Testing second-order perturbation theory for a linear rotor in an axial field

(a) A linear rotor has H = L² + V with V = −cos θ − 2 cos³θ, in units of its rotational constant. E₀ is its lowest energy. Let C be the energy through second order in P = V. First order is too high and the second-order term is negative, which suggests E₀ ≥ C. Prove or refute this.
(b) As in (a), with V = −cos θ − 6 cos³θ.

Bounds are rounded outwards (lower ones down, upper ones up), and in the proof C is rounded towards E₀. Gaps and percentages come from the rounded numbers as printed.

(a) The ground state has no node, so work among functions of θ alone. Here ∇²ψ = ψ″ + ψ′ cot θ, with weight sin θ. With c = cos θ ∈ [−1, 1], V = −2c³ − c.

Without P = −2c³ − c the state is φ = 1, at energy 0. Averaging over the normalized measure, ⟨cⁿ⁺²⟩/⟨cⁿ⟩ = (n + 1)/(n + 3) and odd moments vanish, so ⟨c²⟩ = 1/3, ⟨c⁴⟩ = 1/5 and ⟨c⁶⟩ = 1/7. Then the first order is ⟨−2c³ − c⟩ = 0. The correction gφ solves −∇²g = 2c³ + c, and matching powers gives g = c³/6 + c. The second order is
  ⟨gP⟩ = ⟨−c⁶/3 − 13c⁴/6 − c²⟩ = −1/21 − 13/30 − 1/3 = −57/70
so C = −57/70 < −0.814.

For real W(θ), integrating ‖ψ′ + Wψ‖² by parts gives H = A†A + U, with A = d/dθ + W and U = V + div W − W², where div W = W′ + W cot θ. As A†A ≥ 0, E₀ ≥ inf U, and a number lies under U if the difference can be written with no negative term. With W = (bc² + a) sin θ, U = b²c⁶ + (2ab − b²)c⁴ + (4b − 2)c³ + (a² − 2ab)c² + (2a − 2b − 1)c − a², and inf U is largest near a = 0.848 and b = 0.313. For W = (c²/3 + 5/6) sin θ,
  div W = 4c³/3 + c and W² = −c⁶/9 − 4c⁴/9 − 5c²/36 + 25/36
  U = c⁶/9 + 4c⁴/9 − 2c³/3 + 5c²/36 − 25/36
  U + 3/4 = c⁶/9 + 4c⁴/9 − 2c³/3 + 5c²/36 + 1/18 = (c − 3/4)²[(1/9)c²(c + 3/4)² + (41/72)(c + 27/164)² + 4651/94464] + (707/36864 − 13c/1536) ≥ 0
so E₀ ≥ −3/4 = −0.75. That exceeds C, so the claim is true here.

Upper bound. The mean energy of any trial state is at least E₀. Take ψ = 1 + c, so that ψ′ = −sin θ. Averaging over the normalized measure, ⟨cⁿ⁺²⟩/⟨cⁿ⟩ = (n + 1)/(n + 3) and odd moments vanish, so ⟨c²⟩ = 1/3 and ⟨c⁴⟩ = 1/5. Then
  norm = ⟨c² + 2c + 1⟩ = 1/3 + 1 = 4/3
  kinetic = ⟨−c² + 1⟩ = −1/3 + 1 = 2/3
  potential = ⟨−2c⁵ − 4c⁴ − 3c³ − 2c² − c⟩ = −4/5 − 2/3 = −22/15
and E₀ ≤ (2/3 − 22/15)/(4/3) = −3/5 = −0.6.

A more flexible state does better. Take ψ = 1 + c + c²/2, so that ψ′ = (−c − 1) sin θ. With ⟨c⁶⟩ = 1/7 as well,
  norm = ⟨c⁴/4 + c³ + 2c² + 2c + 1⟩ = 1/20 + 2/3 + 1 = 103/60
  kinetic = ⟨−c⁴ − 2c³ + 2c + 1⟩ = −1/5 + 1 = 4/5
  potential = ⟨−c⁷/2 − 2c⁶ − 17c⁵/4 − 5c⁴ − 4c³ − 2c² − c⟩ = −2/7 − 1 − 2/3 = −41/21
and E₀ ≤ (4/5 − 41/21)/(103/60) = −484/721 < −0.671.

So −0.750 ≤ E₀ ≤ −0.671, a gap of 3.4% of the zero-point energy (2.31). Numerically (uncertified) E₀ ≈ −0.6908. On the same scale the lower bound misses it by 2.6%, and the upper bounds −0.600 and −0.671 by 3.9% and 0.86%. C ≈ −0.8143 lies below the numerical E₀ by 5.3% of that scale.

(b) With c = cos θ ∈ [−1, 1], V = −6c³ − c.

Without P = −6c³ − c the state is φ = 1, at energy 0. Averaging over the normalized measure, ⟨cⁿ⁺²⟩/⟨cⁿ⟩ = (n + 1)/(n + 3) and odd moments vanish, so ⟨c²⟩ = 1/3, ⟨c⁴⟩ = 1/5 and ⟨c⁶⟩ = 1/7. Then the first order is ⟨−6c³ − c⟩ = 0. The correction gφ solves −∇²g = 6c³ + c, and matching powers gives g = c³/2 + 2c. The second order is
  ⟨gP⟩ = ⟨−3c⁶ − 25c⁴/2 − 2c²⟩ = −3/7 − 5/2 − 2/3 = −151/42
so C = −151/42 < −3.59.

With W = ac sin θ, U = a²c⁴ − 6c³ + (3a − a²)c² − c − a, and inf U is largest near a = 2.15. For W = 2c sin θ,
  div W = 6c² − 2 and W² = 4c² − 4c⁴
  U = 4c⁴ − 6c³ + 2c² − c − 2
  U + 13/4 = 4c⁴ − 6c³ + 2c² − c + 5/4 = 4c²(c − 3/4)² + (1 − c)(c/4 + 5/4) ≥ 0
so E₀ ≥ −13/4 = −3.25. That exceeds C, so the claim is true here.

Upper bound. Take ψ = 1 + c, so that ψ′ = −sin θ. Averaging over the normalized measure, ⟨cⁿ⁺²⟩/⟨cⁿ⟩ = (n + 1)/(n + 3) and odd moments vanish, so ⟨c²⟩ = 1/3 and ⟨c⁴⟩ = 1/5. Then
  norm = ⟨c² + 2c + 1⟩ = 1/3 + 1 = 4/3
  kinetic = ⟨−c² + 1⟩ = −1/3 + 1 = 2/3
  potential = ⟨−6c⁵ − 12c⁴ − 7c³ − 2c² − c⟩ = −12/5 − 2/3 = −46/15
and E₀ ≤ (2/3 − 46/15)/(4/3) = −9/5 = −1.8.

A more flexible state does better. Take ψ = 1 + 3c + 2c², so that ψ′ = (−4c − 3) sin θ. With ⟨c⁶⟩ = 1/7 as well,
  norm = ⟨4c⁴ + 12c³ + 13c² + 6c + 1⟩ = 4/5 + 13/3 + 1 = 92/15
  kinetic = ⟨−16c⁴ − 24c³ + 7c² + 24c + 9⟩ = −16/5 + 7/3 + 9 = 122/15
  potential = ⟨−24c⁷ − 72c⁶ − 82c⁵ − 48c⁴ − 19c³ − 6c² − c⟩ = −72/7 − 48/5 − 2 = −766/35
and E₀ ≤ (122/15 − 766/35)/(92/15) = −361/161 < −2.24.

So −3.25 ≤ E₀ ≤ −2.24, a gap of 22% of the zero-point energy (4.54). Numerically (uncertified) E₀ ≈ −2.458. On the same scale the lower bound misses it by 17%, and the upper bounds −1.80 and −2.24 by 14% and 4.8%. C ≈ −3.595 lies below the numerical E₀ by 25% of that scale.